Three qubits on a triangle with YY coupling, and two modes with transverse and bond coupling

With Pauli matrices X, Y, Z and untruncated oscillators a and b, in units of a's quantum,
H = 0.25(Z₁ + Z₂ + Z₃) − 0.5(Y₁Y₂ + Y₁Y₃ + Y₂Y₃) + a†a + b†b + 0.3(X₁ − X₂ + X₃)(a + a†) + 0.5(Y₁Y₂ − Y₂Y₃)(b + b†).
Bound the ground energy E from below, by sums of squares and by constraints on the ground state's moments.

Bounds are rounded outwards (lower ones down, upper ones up). Gaps and percentages come from the printed numbers, unless stated otherwise.

H is real and commutes with Z₁Z₂Z₃(−1)^(a†a) and the relabelling (3 → 1, 1 → 3, b → −b). A Ritz state with up to 10 quanta gives E ≤ −1.79061480, which is S ≈ 0.175 below the uncoupled level at −1.616. Dropping the squares A†A with A = 0.3(X₁ − X₂ + X₃) + a and A†A with A = 0.5(Y₁Y₂ − Y₂Y₃) + b leaves −0.77 + 0.25(Z₁ + Z₂ + Z₃) + 0.18(X₁X₂ − X₁X₃ + X₂X₃) − 0.5(Y₁Y₂ + Y₂Y₃), so E ≥ −2.1619, a gap of 2.1 S.

Any other squares A†A may be dropped too, if what remains acts on the qubits alone. Letting A combine a, a†, b, b† and qubit operators of the same symmetry gives −1.8229, closing 91% of that gap. Further terms in A, the best pair first, with the runners-up in brackets:
Y₁Y₃a and Y₁Y₃a†: −1.8155, 93% closed (in their place, the pair with Y₁Y₃b would reach about −1.8191 and that with Z₁Z₂Z₃a −1.8194).
(i(Y₁Z₂a − Z₂Y₃a)) and (i(Y₁Z₂a† − Z₂Y₃a†)): −1.8017, 97% closed (in their place, the pair with (X₁Z₂Z₃a − Z₁Z₂X₃a) would reach about −1.8019 and that with Y₁Y₃b −1.8119).
Y₁Y₃b and Y₁Y₃b†: −1.7976, 98% closed (in their place, the pair with X₁X₃b would reach about −1.7990 and that with Z₁Z₃b −1.7991).
X₁X₃b and X₁X₃b†: −1.7958, 99% closed (in their place, the pair with Z₁Z₃b would reach about −1.7958 and that with (X₁Z₂Z₃a − Z₁Z₂X₃a) −1.7960).
(i(Z₁Y₂b − Y₂Z₃b)) and (i(Z₁Y₂b† − Y₂Z₃b†)): −1.7928, 99% closed (in their place, the pair with (X₁Y₂Y₃b − Y₁Y₂X₃b) would reach about −1.7928 and that with (Y₁Y₂a + Y₂Y₃a) −1.7947).

Pruned and rounded, such a certificate is H = R + Σ Qᵢⱼvᵢ†vⱼ, with Q positive semidefinite and given by its lower triangle:
v = (X₁ + X₃, X₂, i(Y₁Z₂ + Z₂Y₃), i(Z₁Y₂ + Y₂Z₃), a, a†),
Q = [0.092; −0.099, 0.211; 0.037, −0.093, 0.043; −0.033, 0.082, −0.037, 0.034; 0.271, −0.186, 0.054, −0.048, 0.924; 0.029, −0.114, 0.054, −0.048, 0, 0.076].
v = (X₁X₂ − X₂X₃, i(X₁Y₂ − Y₂X₃), Y₁Y₂ − Y₂Y₃, i(X₁Z₂Y₃ − Y₁Z₂X₃), b, b†),
Q = [0.055; −0.045, 0.045; −0.063, 0.092, 0.324; −0.054, 0.053, 0.111, 0.065; 0.044, 0.04, 0.43, 0.048, 0.961; −0.044, 0.04, 0.07, 0.048, 0, 0.039].
Expanding reproduces H's terms with oscillators, here up to adjoints and relabelling:
X₁a: 0.271 + 0.029 = 0.3
X₂a: −0.186 − 0.114 = −0.3
Y₁Y₂b: 0.43 + 0.07 = 0.5
a†a: 0.924 + 0.076 = 1
b†b: 0.961 + 0.039 = 1
iY₁Z₂a: −0.054 + 0.054 = 0
iZ₁Y₂a: 0.048 − 0.048 = 0
X₁X₂b: 0.044 − 0.044 = 0
iX₁Y₂b: −0.04 + 0.04 = 0
iX₁Z₂Y₃b: −0.048 + 0.048 = 0
What remains is R = −1.642 + 0.066(Z₁ + Z₃) + 0.07Z₂ + 0.05(X₁X₂ + X₂X₃) − 0.14(Y₁Y₂ + Y₂Y₃) + 0.112(Z₁Z₂ + Z₂Z₃) + 0.016X₁X₃ + 0.062(Y₁Y₃ + Z₁Z₃) − 0.106(X₁X₂Z₃ + Z₁X₂X₃) + 0.18X₁Z₂X₃, whose lowest eigenvalue gives E ≥ −1.897. This short version closes 71% of the first gap.

Allowing every A that is linear in the oscillators is the same as minimizing ⟨H⟩ over moments of degree 2 with all ⟨A†A⟩ ≥ 0, and gives −1.790653. An eigenstate also has ⟨[H, O]⟩ = 0, which that optimum violates. Of the most violated cases, these four gain most, with shares from unrounded bounds:
[H, Z₁X₂Z₃a] = 0.3Z₁Z₃ − 0.3i(Y₁X₂Z₃ + Z₁X₂Y₃) − Z₁X₂Z₃a + 0.5iZ₁Y₂Z₃a − 0.6i(Y₁X₂Z₃a² + Y₁X₂Z₃a†a + Z₁X₂Y₃a² + Z₁X₂Y₃a†a) has the mean 7.0e-4. Imposed alone, it closes under 1% of what is left.
[H, X₁Z₂Z₃a] = −0.3Z₂Z₃ + 0.3i(X₁Y₂Z₃ − X₁Z₂Y₃) − X₁Z₂Z₃a + 0.5iY₁Z₂Z₃a + 0.6i(X₁Y₂Z₃a² + X₁Y₂Z₃a†a − X₁Z₂Y₃a² − X₁Z₂Y₃a†a) has the mean −3.8e-4. Imposed alone, it closes under 1% of what is left.
[H, X₁Z₂a] = −0.3Z₂ + 0.3iX₁Y₂ − 0.3X₁Z₂X₃ − X₁Z₂a + 0.5iY₁Z₂a − i(X₁X₂Y₃a − Z₁Z₂Y₃a) + 0.6i(X₁Y₂a² + X₁Y₂a†a) − i(X₁X₂Y₃ab + X₁X₂Y₃b†a) has the mean −3.7e-4. Imposed alone, it closes under 1% of what is left.
[H, iY₁Z₃a] = 0.3(Y₁Y₃ − Z₁Z₃) + 0.3iY₁X₂Z₃ + X₃a + 0.5X₁Z₃a − iY₁Z₃a + Y₁Y₂X₃a + 0.6(Y₁Y₃a² + Y₁Y₃a†a − Z₁Z₃a² − Z₁Z₃a†a) + Y₁Y₂X₃ab + Y₁Y₂X₃b†a has the mean 6.2e-4. Imposed alone, it closes under 1% of what is left.
A ground state has ⟨O†[H, O]⟩ ≥ 0 as well, since O cannot lower its energy. The cases that limit the fourth moments are
O = a²: ⟨0.6(X₁a†²a − X₂a†²a + X₃a†²a) + 2a†²a²⟩ ≤ 0.
O = ab: ⟨0.3(X₁a†b†b − X₂a†b†b + X₃a†b†b) + 0.5(Y₁Y₂a†b†a − Y₂Y₃a†b†a) + 2a†b†ab⟩ ≤ 0.
O = b²: ⟨Y₁Y₂b†²b − Y₂Y₃b†²b + 2b†²b²⟩ ≤ 0.

In the table O runs over the products whose commutator fits the degree, and ⟨Oᵢ†[H, Oⱼ]⟩ is a positive matrix.
constraints | moments | lower bound | gap/S | time
degree 2: squares | 137 | −1.790653 | 2.2e-4 | 30 ms
and [H, O] | 137 | −1.790636 | 1.2e-4 | 40 ms
and O†[H, O] | 137 | −1.790636 | 1.2e-4 | 0.1 s
degree 4: squares alone | 595 | −1.790653 | 2.2e-4 | 1 s
and O†[H, O] for O = a², ab, b² | 595 | −1.7906183 | 2.0e-5 | 1 s
and [H, O] | 595 | −1.7906160 | 6.9e-6 | 2 s
and O†[H, O] | 595 | −1.79061483* | 1.7e-7 | 20 s
*Proved, but the solver was too inaccurate to tell whether these constraints give more.
Squares of degree 4 alone gain nothing, as their quartic terms cannot cancel. The solver's residuals are bounded with the ground state's ‖aᵏψ‖ ≤ 0.9ᵏ and ‖bᵏψ‖ ≤ 1, which follow from taking those powers for O. Maximizing ⟨H⟩ under the last row's constraints gives E ≤ −1.7906147 with no trial state.

With ⟨H⟩ held below the Ritz bound, the sixth row encloses these moments of the equal mixture of ground states:
moment | first row's optimum (uncertified) | proved
⟨Z₁⟩ | −0.450 | [−0.4506, −0.4505]
⟨Z₂⟩ | −0.272 | [−0.2722, −0.2721]
⟨Y₁Y₂⟩ | 0.769 | [0.7692, 0.7693]
⟨Y₁Y₃⟩ | 0.708 | [0.7081, 0.7082]
⟨X₁a⟩ | −0.220 | [−0.2198, −0.2197]
⟨X₂a⟩ | 0.258 | [0.2581, 0.2582]
⟨Y₁Y₂b⟩ | −0.049 | [−0.0485, −0.0483]
⟨a²⟩ | 0.209 | [0.2092, 0.2093]
⟨a†a⟩ | 0.123 | [0.1229, 0.1230]